Is Seidl's plan optimal for five electrons with a softened Coulomb repulsion?

On a continuous line, the unit cells from x = 0 to 11 have constant densities ρ = A 0.2, B 0.3, C 0.45, D 0.55, E 0.65, F 0.7, G 0.65, H 0.55, J 0.45, K 0.3, L 0.2. Pairs at distance d repel with w = 1/√(d² + 4). V is the least mean repulsion of any plan, a joint distribution of the 5 positions with density ρ.

Bounds on V are rounded outwards (lower ones down, upper ones up), and percentages come from the printed numbers. Numbers after “at least” are rounded down, and those after “within” up, as is the constant κ.

With ∫xρ = 27.5 and ∫x²ρ ≈ 185.067, the mean d² of a pair is at most (1/2)(185.067 − 756.25/5) ≈ 16.91, which would need a fixed centre of mass. As w is falling and convex in d², V ≥ 2.186.

The running totals of ρ are 0.2, 0.5, 0.95, 1.5, 2.15, 2.85, 3.5, 4.05, 4.5, 4.8, 5. Seidl's plan puts particles where they reach t, t + 1, t + 2, t + 3 and t + 4, for t uniform in (0, 1), moving linearly through
t | positions | repulsion, at the unrounded positions
0 | 0, 3.09, 4.77, 6.23, 7.91 | 2.639
0.05 | 0.25, 3.18, 4.85, 6.31, 8 | 2.662
0.15 | 0.75, 3.36, 5, 6.46, 8.22 | 2.702
0.2 | 1, 3.45, 5.07, 6.54, 8.33 | 2.725
0.5 | 2, 4, 5.5, 7, 9 | 2.789
0.8 | 2.67, 4.46, 5.93, 7.55, 10 | 2.725
0.85 | 2.78, 4.54, 6, 7.64, 10.25 | 2.702
0.95 | 3, 4.69, 6.15, 7.82, 10.75 | 2.662
1 | 3.09, 4.77, 6.23, 7.91, 11 | 2.639
Integrating over t gives V ≤ 2.7262. The plan would be optimal if w were convex in d, but w is concave below d ≈ 1.41. The tangent at d = 2.55 stays under w down to 0, and using it on that stretch makes w convex and gives V ≥ 2.6946. The two differ because neighbours come within 1.47.

A plan on cell centres becomes a continuous one, with the same distances, when all particles slide together across their cells. This one gives V ≤ 2.748:
probability | cells | d | repulsion, rounded
0.1 | ADEGJ | 3, 4, 6, 8, 1, 3, 5, 2, 4, 2 | 2.621
0.1 | ADFGJ | 3, 5, 6, 8, 2, 3, 5, 1, 3, 2 | 2.637
0.25 | BDFGJ | 2, 4, 5, 7, 2, 3, 5, 1, 3, 2 | 2.795
0.05 | BEEHH | 3, 3, 6, 6, 0, 3, 3, 3, 3, 0 | 2.980
0.25 | CEFHK | 2, 3, 5, 7, 1, 3, 5, 2, 4, 2 | 2.795
0.1 | CEFHL | 2, 3, 5, 8, 1, 3, 6, 2, 5, 3 | 2.637
0.1 | CEGHL | 2, 4, 5, 8, 2, 3, 6, 1, 4, 3 | 2.621
0.05 | DDGGK | 0, 3, 3, 6, 3, 3, 6, 0, 3, 3 | 2.980

For a lower bound, take any plan and round each coordinate up or down at random, independently and without bias, to a mesh of spacing h. That adds a variance of h²/6 on average, so if w″ ≤ κ the repulsion rises by at most κh²/6 for each pair, or 5κh²/3 in all. Here w″ peaks at d² = 6, and κ = 0.0253 suffices. Whatever the plan, each cell's weight goes equally to its ends, giving node occupations m. So for any potential u on the nodes, the rounded plan costs at least the mesh bound, Σmu + min(repulsion − Σu), minimized over all their configurations. For h = 1, with an optimal u rounded:
x = 0, 1, 2, 3, 4, 5, 6, 7, 8, 9, 10, 11: m = 0.1, 0.25, 0.375, 0.5, 0.6, 0.675, 0.675, 0.6, 0.5, 0.375, 0.25, 0.1; u = 0, 0.158, 0.331, 0.533, 0.642, 0.723, 0.723, 0.642, 0.533, 0.331, 0.158, 0
Rounded down, Σmu is 2.6067 and the minimum is 0.1246, with particles at 1, 3, 5, 7 and 8.

Finer meshes, with upper bounds from sliding plans across cells of side h (the best of which stands for V in gap/V), give
h | nodes | mesh bound | 5κh²/3, rounded up | V ≥ | V ≤ | gap/V | time
1 | 12 | 2.731 | 0.043 | 2.688 | 2.748 | 2.2% | 0.01 s
1/2 | 23 | 2.7262 | 0.0106 | 2.7156 | 2.7334 | 0.65% | 0.1 s
1/4 | 45 | 2.7263 | 0.0027 | 2.7236 | 2.7279 | 0.16% | 2 s

The best of these bounds are 2.7236 ≤ V ≤ 2.7262, so Seidl's plan is within 0.096%, but not proved optimal. Changing the range in w = 1/√(d² + s), and taking the better of the mesh h = 1/4 and the bounds from Seidl's plan:
s | V ≥ | V ≤ | Seidl's plan | which is
0.25 | 3.5642 | 3.5643 | 3.5643 | optimal, as the tangent at d = 0.64 leaves w unchanged at all its distances
1 | 3.3108 | 3.3109 | 3.3109 | optimal, as the tangent at d = 1.28 leaves w unchanged at all its distances
9 | 2.24600 | 2.24780 | 2.25256 | too high by at least 0.21%
36 | 1.42031 | 1.42077 | 1.42645 | too high by at least 0.39%